Sturmian bounds for He₄H₃¹⁰⁺ as a piece of the body-centred cubic lattice

Nuclei 1–7, of charges 1, 1, 2, 2, 2, 2, 1, are fixed at (0,0,0), (0,0,2), (0,2,2), (1,1,1), (1,1,3), (2,0,2) and (2,2,4), in units of 1/√3. An electron in ℝ³, at distances r₁, …, r₇ from them, has H = −½Δ − 1/r₁ − 1/r₂ − 2/r₃ − 2/r₄ − 2/r₅ − 2/r₆ − 1/r₇ in atomic units. We enclose its ground energy E.

Bounds are rounded outwards (lower ones down, upper ones up), and the ratios Mv/v up for E's lower bound and down for its upper one. Gaps and percentages of −E come from the printed bounds.

The point group Cs makes the sites within {3,6} equivalent. The table gives the distances Rᵢⱼ, the potential of the other charges Zⱼ, and ⟨H⟩ (rounded up) in each nucleus's own 1s orbital. Distances, overlaps and matrices are shown rounded, but used unrounded.
site | to 1 | to 2 | to 3 | to 4 | to 5 | to 6 | to 7 | Σ Zⱼ/Rᵢⱼ | 1s energy
1 | 0 | 1.15 | 1.63 | 1 | 1.91 | 1.63 | 2.83 | 6.71 | −6.16
2 | 1.15 | 0 | 1.15 | 1 | 1 | 1.15 | 2 | 8.83 | −7.29
3 | 1.63 | 1.15 | 0 | 1 | 1 | 1.63 | 1.63 | 7.32 | −9.05
4 | 1 | 1 | 1 | 0 | 1.15 | 1 | 1.91 | 8.25 | −9.86
5 | 1.91 | 1 | 1 | 1.15 | 0 | 1 | 1 | 8.25 | −9.86
7 | 2.83 | 2 | 1.63 | 1.91 | 1 | 1.63 | 0 | 6.35 | −5.96
Site 4 gives E ≤ −9.86, and merging all 11 units of charge gives E ≥ −60.5.

In the inner product of −½Δ + k²/2, k/rᵢ = Σₙ Pᵢₙ/n, where Pᵢₙ projects on the n² Sturmians of shell n about site i (hydrogen orbitals, all with exponent k). So H ≥ −k²/2 exactly when K = Σ ZᵢPᵢₙ/n is at most k (Birman–Schwinger). Past shell N, replacing 1/n by 1/(N+1) raises K and gives a lower bound on E, while replacing it by 0 gives an upper bound. As Σₙ Pᵢₙ = 1, either leaves a finite matrix.

For N = 1, K ≤ 5.5 + ½Σ ZᵢPᵢ₁, and that sum's nonzero eigenvalues are those of Mᵢⱼ = S(Rᵢⱼ)Zⱼ, with the overlap S(R) = (1+kR)e^(−kR). For a positive v, the top one lies between the least and greatest (Mv)ᵢ/vᵢ (Collatz–Wielandt). At k = 6.6, S(1) = 0.010, S(1.15) = 0.0042 and the rest are under 0.0005. Here are M, with its columns summed over equivalent sites, and a v:
M | 1 | 2 | 3,6 | 4 | 5 | 7 | v | Mv/v
1 | 1 | 0.004 | 0.001 | 0.021 | <0.001 | <0.001 | 1 | 1.026
2 | 0.004 | 1 | 0.017 | 0.021 | 0.021 | <0.001 | 1 | 1.063
3 | <0.001 | 0.004 | 2.000 | 0.021 | 0.021 | <0.001 | 1 | 2.047
4 | 0.010 | 0.010 | 0.041 | 2 | 0.008 | <0.001 | 1 | 2.071
5 | <0.001 | 0.010 | 0.041 | 0.008 | 2 | 0.010 | 1 | 2.071
7 | <0.001 | <0.001 | 0.001 | <0.001 | 0.021 | 1 | 1 | 1.022
So K ≤ 5.5 + 2.071/2 ≤ 6.6, and E ≥ −21.78.
For the upper bound, K ≥ Σ ZᵢPᵢ₁. At k = 3, S(1) = 0.199, S(1.15) = 0.140, S(1.63) = 0.044, S(1.91) = 0.022, S(2) = 0.017 and S(2.83) = 0.0020. Here are M, with its columns summed over equivalent sites, and a v:
M | 1 | 2 | 3,6 | 4 | 5 | 7 | v | Mv/v
1 | 1 | 0.140 | 0.176 | 0.398 | 0.043 | 0.002 | 1 | 3.574
2 | 0.140 | 1 | 0.559 | 0.398 | 0.398 | 0.017 | 2 | 3.510
3 | 0.044 | 0.140 | 2.088 | 0.398 | 0.398 | 0.044 | 3 | 3.272
4 | 0.199 | 0.199 | 0.797 | 2 | 0.279 | 0.022 | 4 | 3.031
5 | 0.022 | 0.199 | 0.797 | 0.279 | 2 | 0.199 | 4 | 3.031
7 | 0.002 | 0.017 | 0.176 | 0.043 | 0.398 | 1 | 1 | 3.330
So K reaches 3.031 ≥ 3, and E ≤ −4.5.

More shells, with k tuned, give these bounds in interval arithmetic. Only functions invariant under Cs are needed, as the ground state is positive.
N | functions | tail 11/(N+1) | lower | upper | gap/(−E) | time
1 | 6 | 11/2 | −21.3 | −4.7 | 148% | 70 ms
2 | 25 | 11/3 | −13.5 | −7.3 | 55% | 50 ms
3 | 64 | 11/4 | −11.8 | −9.5 | 21% | 60 ms
4 | 130 | 11/5 | −11.40 | −10.62 | 7.0% | 90 ms
6 | 371 | 11/7 | −11.27 | −11.13 | 1.2% | 0.3 s
8 | 804 | 11/9 | −11.239 | −11.183 | 0.50% | 1.3 s
11 | 1936 | 11/12 | −11.227 | −11.204 | 0.21% | 9.0 s
From N = 6 to 11 the gap falls like N^−3.0. The upper bound passes site 4's −9.86 by N = 4. An uncertified Ritz calculation in 373 Gaussians gives −11.219.

A cut only misprices the weight beyond it. Here, uncertified, are the N = 11 trial state's weights ⟨Pᵢₙ⟩ in percent, the Gaussians' ⟨1/rᵢ⟩ = −∂E/∂Zᵢ, and the same derivative of the N = 2 lower bound.
site | n=1 | 2 | 3 | 4 | 5 | 6 | n>6 | ⟨1/rᵢ⟩ | at N=2
1 | 0.6 | 5.1 | 19.5 | 33.5 | 25.7 | 9.1 | 6.5 | 0.736 | 1.46
2 | 7.5 | 28.1 | 42.0 | 18.3 | 0.7 | 1.3 | 2.1 | 1.18 | 1.56
3 | 11.6 | 24.6 | 34.7 | 21.5 | 4.3 | 1.1 | 2.2 | 1.22 | 2.09
4 | 25.3 | 33.0 | 27.6 | 10.5 | 1.3 | 0.8 | 1.5 | 1.58 | 2.41
5 | 24.6 | 32.3 | 28.1 | 11.2 | 1.4 | 0.8 | 1.6 | 1.56 | 2.40
7 | 0.3 | 3.5 | 15.2 | 31.0 | 29.5 | 13.1 | 7.4 | 0.691 | 1.46
So ⟨−½Δ⟩ ≈ −11.22 + 0.736 + 1.18 + 4×1.22 + 2×1.58 + 2×1.56 + 0.691 ≈ 2.5. Cutting only some sites from 8 shells to 2 drops the lower bound from −11.24 to −11.69 for {3,6} (4.0% of −E), −11.57 for {7} (2.9%), −11.53 for {1} (2.6%), −11.37 for {5} (1.2%), −11.36 for {4} (1.1%) and −11.32 for {2} (0.71%).